Sharing out the kinetic energy in H₈⁷⁺ as a hexagonal umbrella

Nucleus 1 (charge 1) is at (0,0,0); nuclei 2–7 (charge 1) are at height z = −0.72, 1.2 from the z axis, at azimuths 0°, 60°, …, 300°; nucleus 8 (charge 1) is at (0,0,1.2). They are held fixed. An electron in ℝ³, at distances r₁, …, r₈ from them, has H = −½Δ − 1/r₁ − … − 1/r₈ in atomic units. How well do fragments of fewer than 8 nuclei bound its ground energy E from below?

Bounds are rounded outwards (lower ones down, upper ones up). Gaps, and the percentages of them closed, come from the printed bounds.

The point group C₆v makes the sites within {2–7} equivalent. The distances are
site | to 1 | to 2 | to 3 | to 4 | to 5 | to 6 | to 7 | to 8
1 | 0 | 1.40 | 1.40 | 1.40 | 1.40 | 1.40 | 1.40 | 1.2
2 | 1.40 | 0 | 1.2 | 2.08 | 2.4 | 2.08 | 1.2 | 2.26
8 | 1.2 | 2.26 | 2.26 | 2.26 | 2.26 | 2.26 | 2.26 | 0

If H is an average of Hamiltonians with charges on fewer sites, E is at least the average of their ground energies, since H's ground state is a trial state for each of these fragments. If each fragment's weight is shared among its images under C₆v, it's enough to match the total charges 1 on {1}, 6 on {2–7} and 1 on {8}. Single atoms do best with charge 8 each and the weights 1/8, 3/4 and 1/8, which gives E ≥ −32. For more sites, a search with linear programs picks weights, and charges in steps of 0.5. Beyond pairs it skips some sets of sites, favouring the most spread out. Pairs are certified in spheroidal coordinates, larger fragments by Birman–Schwinger.

With nearest-neighbour pairs:
−½Δ − 4/r₁ − 4/r₈ (sites 1.2 apart) ≥ −11.79, weight 1/4
−½Δ − 4/r₂ − 4/r₃ (sites 1.2 apart) ≥ −11.79, weight 3/4
The charges add up: (1/4)(4) = 1 on {1}; (3/4)(8) = 6 on {2–7}; (1/4)(4) = 1 on {8}. So E ≥ −(1/4)(11.79) − (3/4)(11.79) ≥ −11.79.

With all pairs:
−½Δ − 4/r₁ − 4/r₂ (sites 1.40 apart) ≥ −11.12, weight 1/4
−½Δ − 4/r₂ − 4/r₅ (sites 2.4 apart) ≥ −9.68, weight 1/2
−½Δ − 4/r₂ − 4/r₈ (sites 2.26 apart) ≥ −9.79, weight 1/4
The charges add up: (1/4)(4) = 1 on {1}; (1/4)(4) + (1/2)(8) + (1/4)(4) = 6 on {2–7}; (1/4)(4) = 1 on {8}. So E ≥ −(1/4)(11.12) − (1/2)(9.68) − (1/4)(9.79) ≥ −10.07.

With triples:
−½Δ − 2.5/r₁ − 3/r₂ − 3/r₅ (sites 1.40, 1.40, 2.4 apart) ≥ −8.00, weight 2/5
−½Δ − 2.5/r₂ − 2.5/r₄ − 2.5/r₆ (sites 2.08, 2.08, 2.08 apart) ≥ −5.85, weight 2/15
−½Δ − 3/r₂ − 3/r₄ − 3/r₆ ≥ −7.63, weight 1/15
−½Δ − 2.5/r₂ − 2.5/r₅ − 2.5/r₈ (sites 2.4, 2.26, 2.26 apart) ≥ −5.52, weight 2/5
The charges add up: (2/5)(2.5) = 1 on {1}; (2/5)(6) + (2/15)(7.5) + (1/15)(9) + (2/5)(5) = 6 on {2–7}; (2/5)(2.5) = 1 on {8}. So E ≥ −(2/5)(8.00) − (2/15)(5.85) − (1/15)(7.63) − (2/5)(5.52) ≥ −6.70.

With quadruples:
−½Δ − 1.5/r₁ − 2/r₂ − 2/r₄ − 2/r₆ (sites 1.40, 1.40, 1.40, 2.08, 2.08, 2.08 apart) ≥ −5.81, weight 9/26
−½Δ − 2/r₁ − 2.5/r₂ − 2.5/r₄ − 2.5/r₆ ≥ −7.88, weight 2/13
−½Δ − 1.5/r₁ − 2/r₂ − 2/r₅ − 2/r₈ (sites 1.40, 1.40, 1.2, 2.4, 2.26, 2.26 apart) ≥ −5.76, weight 3/26
−½Δ − 2/r₂ − 2/r₄ − 2/r₆ − 2/r₈ (sites 2.08, 2.08, 2.26, 2.08, 2.26, 2.26 apart) ≥ −5.31, weight 5/13
The charges add up: (9/26)(1.5) + (2/13)(2) + (3/26)(1.5) = 1 on {1}; (9/26)(6) + (2/13)(7.5) + (3/26)(4) + (5/13)(6) = 6 on {2–7}; (3/26)(2) + (5/13)(2) = 1 on {8}. So E ≥ −(9/26)(5.81) − (2/13)(7.88) − (3/26)(5.76) − (5/13)(5.31) ≥ −5.94.

All 8 nuclei together, with 16 Sturmian shells each, give −5.5602 ≤ E ≤ −5.5583 in 2.7 s. Gaps are measured from −5.5583.
fragments | site sets tried | lower | gap/(−E) | previous gap closed | added time
atoms | 3 | −32 | 476% | – | –
nearest-neighbour pairs | 2 | −11.79 | 112% | 76% | 0.1 s
all pairs | 6 | −10.07 | 81% | 28% | 0.3 s
triples | 7 | −6.70 | 21% | 75% | 18 s
quadruples | 7 | −5.94 | 6.9% | 67% | 24 s

By weight, the chosen pairs are 2.12 apart, against 1.79 over all 28 pairs. Searching again without one pair and its equivalents takes −10.07 to −10.21 for {1,2}, −10.21 for {2,5} and −10.21 for {2,8}. The pair bound lets each fragment choose its own state, with these uncertified moments:
state | ⟨−½Δ⟩ | ⟨1/r⟩ at 1 | ⟨1/r⟩ at 2–7 | ⟨1/r⟩ at 8
{1,2}, charges 4, 4 | 7.22 | 2.29 | 2.29 | –
{2,5}, charges 4, 4 | 7.93 | – | 2.20 | –
{2,8}, charges 4, 4 | 7.89 | – | 2.21 | 2.21
all 8 | 1.1 | 1.28 | 0.796 | 0.614
On average they pay 7.74 of kinetic energy for 17.8 of attraction, where the real state pays 1.1 for 6.7.

The nuclei repel by at least 16.90, so the −11.79 from nearest-neighbour pairs, unlike the atoms' bound, puts this geometry above −0.5, the energy of hydrogen and 7 distant bare nuclei.